Weighted clusters for the spin-1/2 Heisenberg model on the dice lattice

Spins 1/2 sit on the infinite dice lattice (the dual of the tiling 3.6.3.6). Its 2D cell has three sites (A, B1, B2), and B1(1,0) is B1 shifted by (1,0) cells. Each cell's six bonds are equivalent, with J = 1: A–B1, A–B1(1,0), A–B1(0,1), A–B2, A–B2(−1,0), A–B2(0,−1).
H = Σ J Sᵢ·Sⱼ counts each bond once, with ħ = 1. Bound the ground-state energy per site, e.

Bounds are rounded outwards (lower ones down, upper ones up), and a tiny safety margin can shift even round values. Gaps and percentages come from the printed numbers.

Let c be the mean of ⟨S·S⟩ over the bonds. Then e = 2c. Adding angular momenta shows 6c ≥ −2 on a six-arm star (A, B1, B2, B1(1,0), B1(0,1), B2(−1,0), B2(0,−1)). Multiplying by 1/3 gives e ≥ −0.6667.

Any state bounds e from above. These repeat a unit along the given cell vectors, perhaps with commuting or disjoint gates on top, so that interval arithmetic can evaluate them on the infinite lattice.
optimized unit | repeated by | e ≤
three unentangled spins | (1,0) (0,1) | −0.5 + 10⁻⁶
three spins with 6 commuting gates exp(−iθSᶻSᶻ), one a bond, in local axes | (1,0) (0,1) | −0.6228
one 15-site cluster | (2,−3) (1,1) | −0.5973
one 12-site cluster joined by three 4-site gates | (2,0) (0,2) | −0.6355

For Anderson's cluster bound, spread one cell's total coupling, 6 for c, over the matching terms in a cluster, to make an operator W. Averaged over its symmetry copies, ⟨W⟩ = 3e in the ground state, so e ≥ λ/3 for its lowest eigenvalue λ. The weights can be tuned, and other terms added with weights that cancel over equivalent places, since neither changes that average. These are six of 49 clusters tried with tuned weights, each the best trade-off of bound and simplicity in its size range, except V, picked as a weaker contrast:
I, A with four of its six neighbours: A, B2(−1,0), B2(0,−1), B1(1,0), B1(0,1)
II, A with its six neighbours: A, B1, B2, B1(1,0), B1(0,1), B2(−1,0), B2(0,−1)
III, a bond with its seven neighbours and two further sites: A, B1, B2, B2(−1,0), B2(0,−1), A(−1,0), A(0,−1), B1(1,0), B1(0,1), A(1,0), A(0,1)
IV, A with its six neighbours and six further sites: A, B1, B2, B1(1,0), B1(0,1), B2(−1,0), B2(0,−1), A(1,0), A(−1,0), A(0,1), A(0,−1), A(1,−1), A(−1,1)
V, B1 with its three neighbours and nine further sites: B1, A, A(−1,0), A(0,−1), B2(−1,0), B2(0,−1), B2(−1,−1), B1(1,0), B1(−1,0), B1(0,1), B1(0,−1), B1(1,−1), B1(−1,1)
VI, a square with its ten neighbours and two further sites: A, B1, A(−1,0), B2(−1,0), A(0,−1), A(−1,1), B2(0,−2), B1(−1,2), B1(0,1), B2(0,−1), B1(−1,1), B2(−1,−1), B2, B1(1,0), B1(−1,0), B2(−2,0)

The table has certified lower bounds on e, with the number of free weights in brackets. The gap is from a row's best bound to the best trial state's energy, relative to that energy's magnitude, 0.6355.
cluster | sites | bonds | equal weights | tuned weights | added pair terms | added four-site terms | gap | seconds
I | 5 | 4 | −0.7501 | none free | none free | none free | 18% | <0.1
II | 7 | 6 | −0.6667 | none free | none free | none free | 4.9% | <0.1
III | 11 | 14 | −0.7957 | −0.6667 (3) | −0.6667 (9) | −0.6667 (99) | 4.9% | 1
IV | 13 | 18 | −0.7686 | −0.6661 (1) | −0.6658 (2) | −0.6656 (10) | 4.7% | 2
V | 13 | 15 | −0.6865 | −0.6844 (2) | −0.6762 (7) | −0.6752 (67) | 6.2% | 30
VI | 16 | 20 | −0.6822 | −0.6588 (5) | −0.6463 (25) | not run | 1.7% | 28
On VI, tuned weights close 50% of the gap from −0.6822 and added pair terms 27%. The 11 sites of III beat the 13 of V by 0.0085.

Number the sites of II from 1 to 7. Equal weights put 1 for c on 1–2, 1–3, 1–4, 1–5, 1–6, 1–7. For total Sᶻ = 1/2, 3/2, 5/2, 7/2, W's lowest levels are −2.0000, −2.0000, −2.0000, 1.5000. Interval Cholesky factorization proves W ≥ −2.0001, so e ≥ −0.6667.

The best lower bound is the table's entry for VI with added pair terms, whose certificate isn't printed. So −0.6463 ≤ e ≤ −0.6355, which is 0.1355 to 0.1463 below the unentangled state's −0.5. Quantum Monte Carlo on 972 sites at temperature 1/40 gives an uncertified −0.6383 ± 0.0001, 74% of the way from the lower bound to the upper.